Two-sided bounds on the ionization energies of dichlorine

Dichlorine, Cl₂, has a bond of 2.01 Å along z. Ĥ is the Coulomb Hamiltonian of 12 electrons (22 more are frozen) in 9 orbitals: 4σu² 5σg² 2πu⁴ 2πg⁴ of Hartree–Fock (RHF) in cc-pVTZ, and the span of their 3 most occupied MP2 natural virtuals. Its rounded integrals define a finite-basis problem, not the continuum one. Energies are in eV, with totals counted from E(RHF) = −918.998 Eh. The Fock levels are 4σu −27.67, 5σg −16.12, 2πu −15.41, 2πg −12.12, 5σu 2.94 and 3πu 15.14. Percentages are uncertified weights of vectors in excitations i → a of the RHF determinant (only the largest are listed).

ψ is the lowest of 362 ¹Ag states (in D₂h). Bound the vertical ionization energies I₁ ≤ I₂ ≤ …, counted within each symmetry, to ²B₃g, ²B₃u and ²Ag states of Cl₂⁺ in the same orbitals, with trial spaces of up to n + 1 holes and n particles (1h, 2h1p, …) and sharp floors under higher levels. Bounds are rounded outwards. Widths are taken from the printed bounds; other table entries, intermediate steps and diagnostics use unrounded values.

As exceptions, the intervals for I + ε and comparisons between bounds come from the printed numbers. In the tables, the Ritz value θ₁ is an upper bound, and so is rounded up.

A converged Temple bound fixes ψ's energy at −1.6343. Counted from there, Ritz values θ_j are upper bounds on I_j. Let W be the Gram matrix of their residuals, with W₁₁ = σ₁². Let β_m be level m + 1, rounded down after an untimed diagonalization and proved by a Cholesky factorization, so that I_(m+1) ≥ β_m. If θ_m < β_m, the eigenvalues of the m×m matrix θ_j δ_jk − W_jk/√((β_m − θ_j)(β_m − θ_k)) are lower bounds on I₁ to I_m (Lehmann; Temple for m = 1).

²B₃g has 756 states, beginning with 93% 2πg hole, 83% 2πg³ → 5σu², 91% 5σg 2πu → 5σu and 50% 5σg 2πu → 5σu, and β₁ = 21.23, β₂ = 23.24 and β₃ = 26.31. The bare 2πg hole has θ = 12.118 + 1.634, and 32% of its variance is from 2h1p terms; its largest part is 19% 5σg 2πg² → 5σu 3πu. At 4h3p, θ₁ = 11.398, θ₂ = 21.472, W₁₁ = 1.835, W₂₂ = 11.84 and |W₁₂| = 0.5191. Temple gives I₁ ≥ 11.398 − 1.835/(21.23 − 11.398) ≈ 11.21. For m = 2 the diagonal is 11.398 − 1.835/11.842 = 11.24 and 21.472 − 11.84/1.768 = 14.78, and the coupling 0.5191/√(11.842×1.768) = 0.113, so I₁ ≥ 11.23 and I₂ ≥ 14.77.
space | size | ms | θ₁ | σ₁ | I₁ ≥ (m = 1) | I₁ ≥ (m = 2) | I₁ ≥ (m = 3) | I₂ without β₁
1h | 1 | 1 | 13.76 | 9.29 | 2.21 | – | – | –
2h1p | 15 | 2 | 12.62 | 7.16 | 6.66 | – | – | ≤ 24.49
3h2p | 102 | 3 | 11.49 | 2.62 | 10.77 | 1.15 | 11.01 | [15.79, 21.95]
4h3p | 322 | 10 | 11.40 | 1.35 | 11.21 | 11.23 | 11.27 | [19.02, 21.48]
5h4p | 591 | 31 | 11.3758 | 0.267 | 11.3685 | 11.3697 | 11.3709 | [21.201, 21.241]
6h5p | 729 | 60 | 11.3751 | 0.0889 | 11.3742 | 11.3744 | 11.3745 | [21.2314, 21.2381]
At 3h2p, m = 3 is 1.5 times as tight as Temple. At 3h2p, m = 2 is 14 times looser than Temple.

²B₃u has 768 states, beginning with 89% 2πu hole, 94% 5σg 2πg → 5σu, 94% 2πu 2πg² → 5σu² and 97% 2πu 2πg² → 5σu², and β₁ = 20.44, β₂ = 23.08 and β₃ = 24.00. The bare 2πu hole has θ = 15.411 + 1.634, and 27% of its variance is from 2h1p terms; its largest part is 25% 5σg 2πu 2πg → 5σu 3πu. At 2h1p, Temple gives I₁ ≥ 15.530 − 6.968²/(20.44 − 15.530) ≈ 5.64.
space | size | ms | θ₁ | σ₁ | I₁ ≥ (m = 1) | I₁ ≥ (m = 2) | I₁ ≥ (m = 3)
1h | 1 | 1 | 17.05 | 9.26 | −8.22 | – | –
2h1p | 15 | 2 | 15.53 | 6.97 | 5.64 | −2.28 | –
3h2p | 102 | 3 | 14.49 | 2.73 | 13.22 | 12.19 | −100
4h3p | 334 | 10 | 14.38 | 1.38 | 14.06 | 14.15 | 8.37
5h4p | 603 | 38 | 14.3533 | 0.255 | 14.3425 | 14.3457 | 14.3464
6h5p | 741 | 64 | 14.3527 | 0.0898 | 14.3512 | 14.3516 | 14.3517
At 5h4p, m = 3 is 1.6 times as tight as Temple. At 3h2p, m = 3 is 90 times looser than Temple.

²Ag has 756 states, beginning with 93% 5σg hole, 97% 2πu 2πg → 5σu, 96% 2πu 2πg → 5σu and 78% 2πu 2πg → 5σu, and β₁ = 18.35, β₂ = 18.47 and β₃ = 21.38. The bare 5σg hole has θ = 16.125 + 1.634, and 33% of its variance is from 2h1p terms; its largest part is 17% 4σu 5σg → 5σu. At 3h2p, Temple gives I₁ ≥ 16.134 − 2.173²/(18.35 − 16.134) ≈ 14.00.
space | size | ms | θ₁ | σ₁ | I₁ ≥ (m = 1) | I₁ ≥ (m = 2) | I₁ ≥ (m = 3)
1h | 1 | 1 | 17.76 | 7.97 | −89.78 | – | –
2h1p | 15 | 2 | 17.07 | 6.65 | −17.41 | – | 3.78
3h2p | 102 | 3 | 16.14 | 2.17 | 14.00 | – | 7.74
4h3p | 322 | 11 | 16.08 | 1.16 | 15.48 | 9.83 | 15.82
5h4p | 591 | 40 | 16.0616 | 0.219 | 16.0406 | 16.0417 | 16.0525
6h5p | 729 | 63 | 16.0612 | 0.0695 | 16.0590 | 16.0591 | 16.0602
At 2h1p, m = 3 is 2.6 times as tight as Temple. At 4h3p, m = 2 is 10 times looser than Temple.

The best bounds, including those from β, compare with Koopmans' theorem (ε is the Fock level, as rounded) as follows, for the distinct tabulated levels enclosed to within 2 eV:
state | largest part | I | width/I | Koopmans' −ε | I + ε
1 ²B₃g | 93% 2πg hole | [11.3745, 11.3751] | 0.0053% | 12.12 | [−0.7455, −0.7449]
1 ²B₃u | 89% 2πu hole | [14.3517, 14.3527] | 0.0070% | 15.41 | [−1.0583, −1.0573]
1 ²Ag | 93% 5σg hole | [16.0602, 16.0612] | 0.0062% | 16.12 | [−0.0598, −0.0588]
2 ²B₃g | 83% 2πg³ → 5σu² | [21.2314, 21.2381] | 0.032% | – | –